Bounds on the magnetization of the Hubbard model on a chain with triangles and four sites per cell at n = 3/2

Spin-½ electrons move on an infinite one-dimensional lattice with sites A, B, C and D in each cell. Each cell's bonds, with the far end's cell offset in brackets, are of three types:
  α: A–B, A–C, B–C
  β: A–D, B–D, C–D
  γ: D–D(1)
Coordination numbers are 3 for A, B and C, and 5 for D.

  H = −Σ_bonds t T_ij + Σ_sites U d_i,

with T_ij = Σ_σ (c†_iσ c_jσ + h.c.), n_i = n_i↑ + n_i↓ and d_i = n_i↑ n_i↓. Here t = 1 and U = 4. There are n = 3/2 electrons per site, or 6 per cell. Let m be twice the total Sᶻ per site, and e(m) the lowest energy per site at that m. How large can m be in a ground state, with and without a field term −b m?

Bounds are rounded outwards (lower ones down, upper ones up), and the lines' intercepts down. Percentages come from the printed numbers.

Lower bounds come from Anderson's argument. In a symmetry-averaged state equivalent terms have equal means, so one cell of H − μ Σ n_i − 2bSᶻ has the same mean as any cluster operator h with the same total coefficient for each type of term. That mean is at least the lowest level of h over all particle numbers. The equivalent sites are A ~ B ~ C. The coefficients are optimized on the sites A0 B0 D0 D1, and then on A0 B0 C0 D0 A1 B1 C1 D1, in 6 s a point. Sites are named by position, so B1 is site B of cell 1. Upper bounds are from matrix-product states of bond dimension up to 56. The gap between the two is given relative to the energy 0.664 that the lowest trial state gains over uncorrelated sites, filled at random so as to minimize just the on-site terms. These have energy 2.000.

At m = 3/8, with sites numbered from 1 as listed, the coefficients on four sites, at μ = 6 and b = 0, round to
  h = −3 T_12 − 3(T_13 + T_23)/2 − T_34 + 12(d_1 + d_2)/2 + 1.82 d_3 + 2.18 d_4 − 18(n_1 + n_2)/2 − 3.18 n_3 − 2.82 n_4.
With 0, 1, 2, … electrons the lowest levels are about 0.00, −12.49, −22.91, −26.54, −29.44, −31.94, −32.354, −32.354, −32.00. The proved minimum gives e ≥ [−32.3542 + 6 × 6]/4 ≥ 0.911.

The table's other lower bounds, including all those on 8 sites, come from separate certificates that are not shown. Unless stated otherwise, what follows uses the better lower bound in each row. Full polarization is m = 1/2. Each certificate holds at every m, as a line of slope b below e(m).
m | lower bound, 4 sites | lower bound, 8 sites | upper bound | gap | the better bound's line
0 | 0.911 | 1.236 | 1.338 | 15% | 1.236
1/8 | 0.911 | 1.236 | 1.338 | 15% | 1.236
1/6 | 0.911 | 1.236 | 1.337 | 15% | 1.236
1/4 | 0.911 | 1.236 | 1.340 | 16% | 1.221 + 0.059m
1/3 | 0.911 | 1.254 | 1.336 | 12% | 1.182 + 0.216m
3/8 | 0.911 | 1.263 | 1.340 | 12% | 1.182 + 0.216m
1/2 | 0.911 | 1.294 | 1.372 | 12% | –
At full polarization any large enough b will do, so no line is listed.

Without a field, no line may lie above a trial energy at the ground state's m. Here the state with m = 1/3 reaches 1.336, and the table's lines give no useful limit on m. By convexity and spin reversal e(0) is the minimum, so full polarization costs at most 1.372 − 1.236 = 0.136 per site. These bounds do not show that it costs anything.

Convexity also brackets the field that holds a given m between chords (lower limits under 0.01 are left out):
  m = 1/8: b ≤ (1.372 − 1.236)/0.375 ≤ 0.37
  m = 1/6: b ≤ (1.372 − 1.236)/(1/3) ≤ 0.41
  m = 1/4: b ≤ (1.372 − 1.236)/0.25 ≤ 0.55
  m = 1/3: b ≤ (1.372 − 1.254)/(1/6) ≤ 0.71
  m = 3/8: b ≤ (1.372 − 1.263)/0.125 ≤ 0.88